One electron on the bare nuclei of C₂H₆N₂ (SMILES N/C=C\N)

The 10 nuclei of C₂H₆N₂ are fixed by this idealized Z-matrix, in bohr and degrees:
N1
C2 N1 2.6
C3 C2 2.55 N1 126
N4 C3 2.6 C2 126 N1 −5
H5 N1 1.95 C2 111 C3 −25
H6 N1 1.9 C2 112 C3 −150
H7 C2 2.05 N1 114 H5 155
H8 C3 2.05 C2 120 N1 180
H9 N4 1.95 C3 111 C2 −25
H10 N4 1.9 C3 112 C2 −150
One nonrelativistic electron in ℝ³ has H = −½Δ − Σ Zᵢ/rᵢ in atomic units. We enclose the deepest levels of this ion, C₂H₆N₂³¹⁺.

Bounds are rounded outwards (lower ones down, upper ones up). Percentages come from the printed numbers.

Near a nucleus Z, the other 9 attract by Φ + U₁ + U₂ + …, where the multipole Uₗ has the angular mean square (Mₗrˡ)²/(2l+1), so M₁ is the field. Its 1s level should be near e = −Z²/2 − Φ. Distances are shown rounded, but all sums use them unrounded.
N1: Φ = 6/2.6 + 6/4.59 + 7/5.61 + 1/1.95 + 1/1.9 + 1/3.91 + 1/6.41 + 1/5.02 + 1/7.34 ≈ 6.649, so e ≈ −31.149. The fields, 0.89 from C2, 0.28 from C3, 0.28 from H6, 0.26 from H5 and 5 more, combine to M₁ = 1.24; M₂ = 0.371 and M₃ = 0.222.
C2: Φ = 7/2.6 + 6/2.55 + 7/4.59 + 1/3.77 + 1/3.75 + 1/2.05 + 1/3.99 + 1/4.88 + 1/6.07 ≈ 8.211, so e ≈ −26.211. The fields, 1.0 from N1, 0.92 from C3, 0.33 from N4, 0.24 from H7 and 5 more, combine to M₁ = 1.04; M₂ = 0.581 and M₃ = 0.286.
C3: Φ = 7/4.59 + 6/2.55 + 7/2.6 + 1/4.88 + 1/6.07 + 1/3.99 + 1/2.05 + 1/3.77 + 1/3.75 ≈ 8.211, so e ≈ −26.211. The fields, 1.0 from N4, 0.92 from C2, 0.33 from N1, 0.24 from H8 and 5 more, combine to M₁ = 1.04; M₂ = 0.580 and M₃ = 0.286.
N4: Φ = 7/5.61 + 6/4.59 + 6/2.6 + 1/5.02 + 1/7.34 + 1/6.41 + 1/3.91 + 1/1.95 + 1/1.9 ≈ 6.650, so e ≈ −31.150. The fields, 0.89 from C3, 0.28 from C2, 0.28 from H10, 0.26 from H9 and 5 more, combine to M₁ = 1.25; M₂ = 0.371 and M₃ = 0.222.

Cutting space into disjoint balls and their exterior, with Neumann conditions, lowers every level. For a nucleus alone in a ball of radius d, the slopes of hydrogen's regular s and p solutions at Zd give floors, in units of Z²: N (d = 0.8) has its first two levels above −0.503×49 and −0.181×49; C (d = 0.9) has its first two levels above −0.504×36 and −0.183×36; H (d = 0.6) has no level under −2.557. In C2's ball the others attract by at most Σ Z/(distance − 0.9) ≈ 7/1.7 + 6/1.65 + 7/3.69 + 1/2.87 + 1/2.85 + 1/1.15 + 1/3.09 + 1/3.98 + 1/5.17, which rounds up to 12.0. The exterior's potential is harmonic, so it is lowest on some ball's surface. For each ball, here are that attraction, the floors under its first two levels, and the floor under the potential on its surface.
ball | others | first | second | surface
N1, N4 | 9.1 | −33.8 | −18.0 | −17.9
C2, C3 | 12.0 | −30.2 | −18.6 | −18.7
H5 (the worst H) | 11.3 | −13.9 | – | −13.0
So at most 4 levels lie under ρ = −18.7, set by C2's surface, and the ground energy is at least −33.8, against −512 for the united atom.

With that count, Temple's lower bound lies about σ²/(−18.7 − e) under the energy of a trial function with variance σ². A plain 1s has σ² ≈ M₁²/Z² + 9M₂²/2Z⁴ + 45M₃²/Z⁶. The factor 1 + Σ Uₗ(1/(lZ²) + r/((l+1)Z)), over l ≤ L, cancels those multipoles and gains about 9M₁²/4Z⁴ + 15M₂²/2Z⁶ + 525M₃²/8Z⁸.
N1: σ² ≈ 1.24²/49 + 0.371²/534 + 0.222²/2614 ≈ 0.032, and with every remainder bounded it is at most 0.033, costing 0.033/12.4 = 0.0027. Polarizing gains 0.0014 + 8.8×10⁻⁶ + 5.6×10⁻⁷, and leaves σ² ≤ 0.00038, 4.6×10⁻⁵, 2.2×10⁻⁵ for L = 1, 2, 3.
C2: σ² ≈ 1.04²/36 + 0.581²/288 + 0.286²/1037 ≈ 0.031, and with every remainder bounded it is at most 0.032, costing 0.032/7.51 = 0.0043. Polarizing gains 0.0019 + 5.4×10⁻⁵ + 3.2×10⁻⁶, and leaves σ² ≤ 0.0014, 0.00016, 4.5×10⁻⁵ for L = 1, 2, 3.
C3: σ² ≈ 1.04²/36 + 0.580²/288 + 0.286²/1037 ≈ 0.031, and with every remainder bounded it is at most 0.032, costing 0.032/7.51 = 0.0043. Polarizing gains 0.0019 + 5.4×10⁻⁵ + 3.2×10⁻⁶, and leaves σ² ≤ 0.0014, 0.00016, 4.5×10⁻⁵ for L = 1, 2, 3.
N4: σ² ≈ 1.25²/49 + 0.371²/534 + 0.222²/2614 ≈ 0.032, and with every remainder bounded it is at most 0.033, costing 0.033/12.5 = 0.0026. Polarizing gains 0.0015 + 8.8×10⁻⁶ + 5.6×10⁻⁷, and leaves σ² ≤ 0.00038, 4.6×10⁻⁵, 2.2×10⁻⁵ for L = 1, 2, 3.

Lehmann's method treats the 4 functions together: if (H−λ)(H−ρ) is negative on the span of m of them, m levels lie between λ and ρ. Terms between sites are bounded by Cauchy–Schwarz. This and Ritz's upper bounds take 0.4 s of interval arithmetic. The table has each level's enclosure without polarization, its widths before rounding as L grows, and the best enclosure.
level | near | L=0 | widths at L=1, 2, 3 | best | width/Φ
1 | N4 | [−31.1522, −31.1495] | 3×10⁻⁵, 4×10⁻⁶, 2×10⁻⁶ | [−31.151026, −31.151023] | 5×10⁻⁵%
2 | N1 | [−31.1519, −31.1492] | 3×10⁻⁵, 4×10⁻⁶, 2×10⁻⁶ | [−31.150733, −31.150730] | 5×10⁻⁵%
3 | C2/C3 | [−26.2165, −26.2109] | 0.001, 0.001, 0.001 | [−26.215, −26.212] | 0.04%
4 | C2/C3 | [−26.2152, −26.2097] | 0.001, 0.001, 0.001 | [−26.213, −26.211] | 0.02%

C3 and C2, 2.55 apart, have an element of H − e of at most 0.002 between their functions, which limits the widths more than σ² does. Levels 3 and 4 aren't resolved, and differ by at most 0.0040. Only the rounding of the Z-matrix makes Φ differ within {N1, N4}, which symmetry would make equivalent. To more digits N4's e is in [−31.1495571, −31.1495570], so level 1 lies between 0.00146 and 0.00147 below it. The balls' −33.8 was 8.5% too low.